Sum-rule bounds on the polarizability of PbH₂

PbH₂ lies in the yz plane, with z pointing from Pb along the bisector of its two equal bonds. It has Pb–H = 1.87 Å and ∠HPbH = 90°. Ĥ is the Coulomb Hamiltonian of 6 electrons (18 more are frozen) in 6 orbitals: 5a₁² 3b₂² 6a₁² of Hartree–Fock (RHF) in def2-TZVPD (whose core potential replaces a further 60 electrons, not counted in the labels), and the 3 virtual combinations spanning their coupled response to an electric field along z. Its rounded integrals define a finite-basis problem, not the continuum one. Energies are in Eh, with totals counted from E(RHF) = −192.952 Eh. The Fock levels are 5a₁ −0.640, 3b₂ −0.384, 6a₁ −0.327, v₁ 0.110, v₂ 0.130 and v₃ 0.302. Percentages are uncertified weights of vectors in excitations i → a of the RHF determinant (only the largest are listed).

ψ is the lowest of 95 ¹A₁ states (in C₂v). An excited state n, at ω above it, has strength s = |⟨n|Z|ψ⟩|², where Z sums the electrons' coordinates. Bound α_zz = 2Σs/ω in atomic units, from the sums m_k = Σsωᵏ, which are expectation values in ψ, and a sharp floor under ω. Bounds are rounded outwards. Widths are taken from the printed bounds; other table entries, intermediate steps and diagnostics use unrounded values.

Z takes ψ into 94 excited ¹A₁ states, as 64% 6a₁ → v₁ and 31% 3b₂ → v₂. The lowest (90% 6a₁ → v₁) has ω ≥ Δ = 0.255. Both ψ and Δ come from an untimed diagonalization, and are then verified. The sums are m₀ = 9.08237, m₁ = 2.75009, m₂ = 0.866597 and m₃ = 0.297018. Putting every ω at Δ gives Unsöld's α_zz ≤ 2m₀/Δ = 18.165/0.255 ≈ 71.3. The mean is a₁ = m₁/m₀ = 0.30279, so by convexity α_zz ≥ 18.165/0.30279 ≈ 59.9. With the variance b₁² = m₂/m₀ − a₁² ≈ 0.003731, the worst case is a 2×2 matrix with elements a₁, b₁ and a* that has one level at Δ. That needs a* = 0.255 + 0.003731/(0.30279 − 0.255) ≈ 0.3331, so α_zz ≤ 18.165/(0.30279 − 0.003731/0.3331) ≈ 62.3. From m₃ the true element is a₂ ≈ 0.7188, and 18.165/(0.30279 − 0.003731/0.7188) ≈ 61.03 is a lower bound again. In general the sums through m_2k fix k Lanczos steps, and α_zz = 2m₀/(a₁ − b₁²/(a₂ − b₂²/…)). As the derivatives of 1/ω alternate in sign, this is too low when cut off after a_k (Gauss), and too high when closed by the a* that puts a pole at Δ (Radau):
k | a_k | b_k | a* | α_zz ≥ | ≤ | width/middle
1 | 0.3028 | 0.06108 | 0.3331 | 59.9 | 62.3 | 3.9%
2 | 0.7188 | 0.4472 | 0.7735 | 61.03 | 61.65 | 1.0%
3 | 1.013 | 0.3666 | 0.8161 | 61.44 | 61.57 | 0.21%
4 | 1.194 | 0.4883 | 0.8852 | 61.516 | 61.544 | 0.046%
5 | 1.295 | 0.5014 | 0.8688 | 61.5329 | 61.5392 | 0.010%

The 5 steps take 0.3 ms. At k = 2, Gauss puts the rounded strengths 8.898 at 0.294 and 0.184 at 0.728, and Radau 4.392 at 0.255, 4.670 at 0.344 and 0.020 at 1.196. The uncertified spectrum's main lines are 3.79 at 0.256 (90% 6a₁ → v₁), 4.75 at 0.323 (86% 3b₂ → v₂) and 0.456 at 0.412 (75% 6a₁ → v₃). Radau's pole at Δ gives 56% of its bound, and the real level 48% of α_zz. The upper side has 17% of the unrounded slack. The oscillator strengths sum to 2m₁ = 5.50, against 6 active electrons.

For comparison, coupled Hartree–Fock with all explicit electrons and all of def2-TZVPD gives α_zz = 59.6 (uncertified). At a frequency ν < 0.255, 2/ω becomes 1/(ω − ν) + 1/(ω + ν). At k = 5, the ν² coefficient of α_zz lies in [747.0, 748.6], and α_zz(ν) in:
ν | k = 1 | k = 2 | k = 5
0.076 | [64.0, 67.4] | [65.3, 66.4] | [66.195, 66.215]
0.15 | [79.5, 89.0] | [82.3, 86.3] | [85.33, 85.53]
0.23 | [141, 266] | [156, 234] | [202, 221]